A Landau-level droplet of six spin-polarized fermions at L = 26 with Coulomb repulsion: bounds from smaller clusters

Six spin-polarized fermions in the plane are restricted to one Landau level, with orbitals of angular momentum 0, 1, 2, … and total angular momentum L = 26, which leaves 44 states. A pair of relative angular momentum m (odd) has the energy V_m = (2m − 1)!!/(2m)!!, which is 1/r in the lowest level, scaled. Bound the least interaction energy E.

Bounds are rounded outwards (lower ones down, upper ones up), the certificate's constant down, and the first term of each S(x) up. Gaps come from the printed numbers.

The energy is Σ V_m n_m, where n_m ≥ 0 is the mean number of pairs with that m, so conditions on the n_m bound it from below. The m of the 15 pairs sum to 6/2 times the part of L that isn't in the centre of mass, so Σ m n_m ≤ 6·26/2 = 78, a mean m ≤ 26/5. The optimum, on the convex hull of V_m, is n₅ = 13.5 and n₇ = 1.5, with V₅ = 63/256 and V₇ = 429/2048, so E ≥ 13.5·(63/256) + 1.5·(429/2048) → 3.63.

The guiding-centre structure factor at wave number √x is a mean square. Averaged over directions, that says S(x) = 3 exp(x/2) + Σ n_m L_m(x) ≥ 0, with Laguerre's L_m. With the first term rounded up, that optimum has S(0.7) ≈ 4.26 + 13.5·(−0.573) + 1.5·(−0.434) ≈ −4.1. Imposing it at 19 points up to x = 5 gives 4.11, at n₁ ≈ 0.392, n₃ ≈ 9.85, n₉ ≈ 2.13 and n₁₁ ≈ 2.62 (rounded afterwards). The rounded certificate is V_m ≥ 0.4843 − 0.0308 m + 0.115 L_m(0.7) + 0.0589 L_m(0.8) for m = 1, 3, …, 25, so E ≥ 15·0.4843 − 0.0308·78 − 0.115·4.26 − 0.0589·4.48 ≥ 4.10. The unrounded certificate, which isn't printed, proves the stronger 4.11.

Clusters give another bound. Let e_k(M) be the least energy of k particles with angular momentum M. Any k of the six have the same energy per pair as the whole, and a mean internal M ≤ 26(k − 1)/5, so the lower convex hull of e_k over all M ≤ 26 bounds that energy. Only M near the mean are listed, but the hull also takes in the others, bounded by diagonalization or by the hull for k − 1.
k = 3, mean M ≤ 52/5: for M = 6 to 15, e₃ ≥ 1.0056, 1.0056, 0.9651, 0.8085, 0.8085, 0.7785, 0.6986, 0.6986, 0.6823, 0.6234. The hull rests on M = 9 and 12, so E ≥ (15/3)·[(8/15)·0.8085 + (7/15)·0.6986] ≥ 3.78.
k = 4, mean M ≤ 78/5: for M = 11 to 20, e₄ ≥ 2.0142, 1.9015, 1.8523, 1.6933, 1.6933, 1.6519, 1.6131, 1.4733, 1.4733, 1.4423. The hull rests on M = 14 and 18, so E ≥ (15/6)·[(3/5)·1.6933 + (2/5)·1.4733] ≥ 4.01.
k = 5, mean M ≤ 104/5: for M = 16 to 25, e₅ ≥ 3.2933, 3.1941, 3.0363, 3.0052, 2.8624, 2.8624, 2.7417, 2.7221, 2.6774, 2.5357. The hull rests on M = 20 and 25, so E ≥ (15/10)·[(21/25)·2.8624 + (4/25)·2.5357] ≥ 4.21.

From above, the best single configuration, in the orbitals 1, 3, 4, 5, 6, 7, has n₁, n₃, …, n₁₅ ≈ 3.92, 2.56, 2.94, 2.18, 1.88, 1.10, 0.42, 0 and, from all its unrounded n_m, E ≤ 4.54. Diagonalization gives 3.18, 3.35, 3.25, 1.91, 1.47, 1.12, 0.53, 0.17 and E ≤ 4.41.
bound | largest matrix | E ≥ | gap/4.41 | time
pairs | 1 | 3.63 | 18% | –
pairs and S(x) | 1 | 4.11 | 6.8% | 4 ms
k = 3 | 19 | 3.78 | 14% | 20 ms
k = 4 | 54 | 4.01 | 9.1% | 10 ms
k = 5 | 101 | 4.21 | 4.5% | 30 ms

For L = 23 to 28, the best of these methods, rerun at each L, put E in [4.50, 4.69], [4.39, 4.58], [4.29, 4.43], [4.21, 4.41], [4.13, 4.29], [4.05, 4.29].